A three-state model of the Si–N spin correlation in SiN⁺, bounded by hand

SiN⁺ has a bond of 1.56 Å, with z pointing from Si to N. Take the Coulomb Hamiltonian Ĥ of 8 electrons (12 more are frozen) in 8 orbitals: 5σ² 6σ² 2π⁴ of Hartree–Fock (RHF) in cc-pVTZ, and the 4 virtual combinations closest to the STO-3G space. A is the Si–N spin correlation, the scalar product of the valence spins on the two atoms. Atomic orbitals are the valence STO-3G functions, projected on the active orbitals and Löwdin-orthogonalized.

Keep only the RHF determinant Φ and the normalized parts 6σ 2π → 7σ 3π of ĤΦ and 2π → 3π of AΦ. In that order, rounding defines a finite model. With rows separated by semicolons, the energy above Φ's, in 0.01 Eh, is
H = [0, 18, 0; 18, 71, −16; 0, −16, 53],
and A = −0.811 + 0.01B, with
B = [0, 2, 37; 2, −19, −17; 37, −17, −8].
Enclose ⟨B⟩ in the lowest eigenvector ψ of H, whose eigenvalue is E₀. Bounds are rounded outwards.

The bounds on s² and 2sΔ, and the second proof's energy U, are rounded up before they are used. Widths and the percentage come from the printed numbers.

Without its first row and column, H has Gershgorin discs that start at 71 − 16 = 55 and 53 − 16 = 37. By interlacing, its second eigenvalue is at least β = 37. The discs of B give −62 ≤ B ≤ 46. A trial vector with mean energy U and variance σ² is within an angle of ψ whose sine s obeys s² ≤ σ²/(σ² + (β − U)²). If B has mean b and variance Δ² in it, splitting ψ along and across it gives b − 2sΔ − s²(b + 62) ≤ ⟨B⟩ ≤ b + 2sΔ + s²(46 − b).

Φ itself has U = b = 0, σ² = 18² = 324 and Δ² = 2² + 37² = 1373. So s² ≤ 324/(324 + 37²) ≈ 0.192, 2sΔ ≤ 32.5, and ⟨B⟩ lies in [−45, 42].

First-order perturbation theory gives (1, −18/71, 0/53), and 20 times that rounds to v = (20, −5, 0). Then v·v = 425, Hv = (−90, 5, 80) and Bv = (−10, 135, 825), so U = −1825/425 ≈ −4.2941, σ² = 14525/425 − U² ≈ 15.737, b = −875/425 ≈ −2.059 and Δ² = 698950/425 − b² ≈ 1640. So s² ≤ 15.737/(15.737 + 41.294²) ≈ 0.00915, 2sΔ ≤ 7.75, and ⟨B⟩ lies in [−11, 7].

Correcting each entry but the first by its residual over H_ii − U gives (20, −5 + 16.5/75.3, −80/57.3), and 5 times that rounds to v = (100, −24, −7). Then v·v = 10625, Hv = (−432, 208, 13) and Bv = (−307, 775, 4164), so U = −48283/10625 ≈ −4.54428, σ² = 230057/10625 − U² ≈ 1.0019, b = −78448/10625 ≈ −7.383 and Δ² = 18033770/10625 − b² ≈ 1643. So s² ≤ 1.0019/(1.0019 + 41.544²) ≈ 0.000581, 2sΔ ≤ 1.96, and ⟨B⟩ lies in [−9.4, −5.3].

Correcting each entry but the first by its residual over H_ii − U gives (100, −24 − 98.9/75.5, −7 + 18.8/57.5), and 5 times that rounds to v = (500, −127, −33). Then v·v = 267218, Hv = (−2286, 511, 283) and Bv = (−1475, 3974, 20923), so U = −1217236/267218 ≈ −4.5552171, σ² = 5567006/267218 − U² ≈ 0.083197, b = −1932657/267218 ≈ −7.233 and Δ² = 455740230/267218 − b² ≈ 1653. So s² ≤ 0.083197/(0.083197 + 41.555²) ≈ 4.82×10⁻⁵, 2sΔ ≤ 0.565, and ⟨B⟩ lies in [−7.9, −6.6].

A second proof needs no gap. If H + λB − L is positive, its mean in ψ gives λ⟨B⟩ ≥ L − E₀ ≥ L − U, with U = −4.5552 from the last v. Each L is just under the lowest eigenvalue of H + λB, found numerically, at the best of 12 round λ of each sign. For λ = 0.005 and L = −4.5951 that matrix is [4.5951, 18.01, 0.185; 18.01, 75.5001, −16.085; 0.185, −16.085, 57.5551]. Eliminating from the last row up, exactly but shown rounded, leaves [4.59451, 18.0617; 18.0617, 71.0048], and finally 4.59451 − 18.0617²/71.0048 ≈ 0.0001. All pivots are positive, so ⟨B⟩ ≥ (−4.5951 + 4.5552)/0.005 = −7.98.

For λ = −0.005 and L = −4.5195 that matrix is [4.5195, 17.99, −0.185; 17.99, 75.6145, −15.915; −0.185, −15.915, 57.5595]. Eliminating from the last row up, exactly but shown rounded, leaves [4.51891, 17.93885; 17.93885, 71.21406], and finally 4.51891 − 17.93885²/71.21406 ≈ 0.0001. All pivots are positive, so ⟨B⟩ ≤ (−4.5195 + 4.5552)/(−0.005) = −7.14.

The second proof's interval is 1.5 times narrower than the first proof's best. Together they put ⟨B⟩ in [−7.9, −7.14], and this model's ⟨A⟩ in [−0.89, −0.8824]. Diagonalization (uncertified) gives E₀ = −4.5564, a second eigenvalue of 45.2 against β = 37, and ⟨B⟩ = −7.561, of whose size the width is 10%. With all ¹A₁ states of these orbitals, ⟨A⟩ would be −1.680; the bounds cover neither the truncation nor the rounding.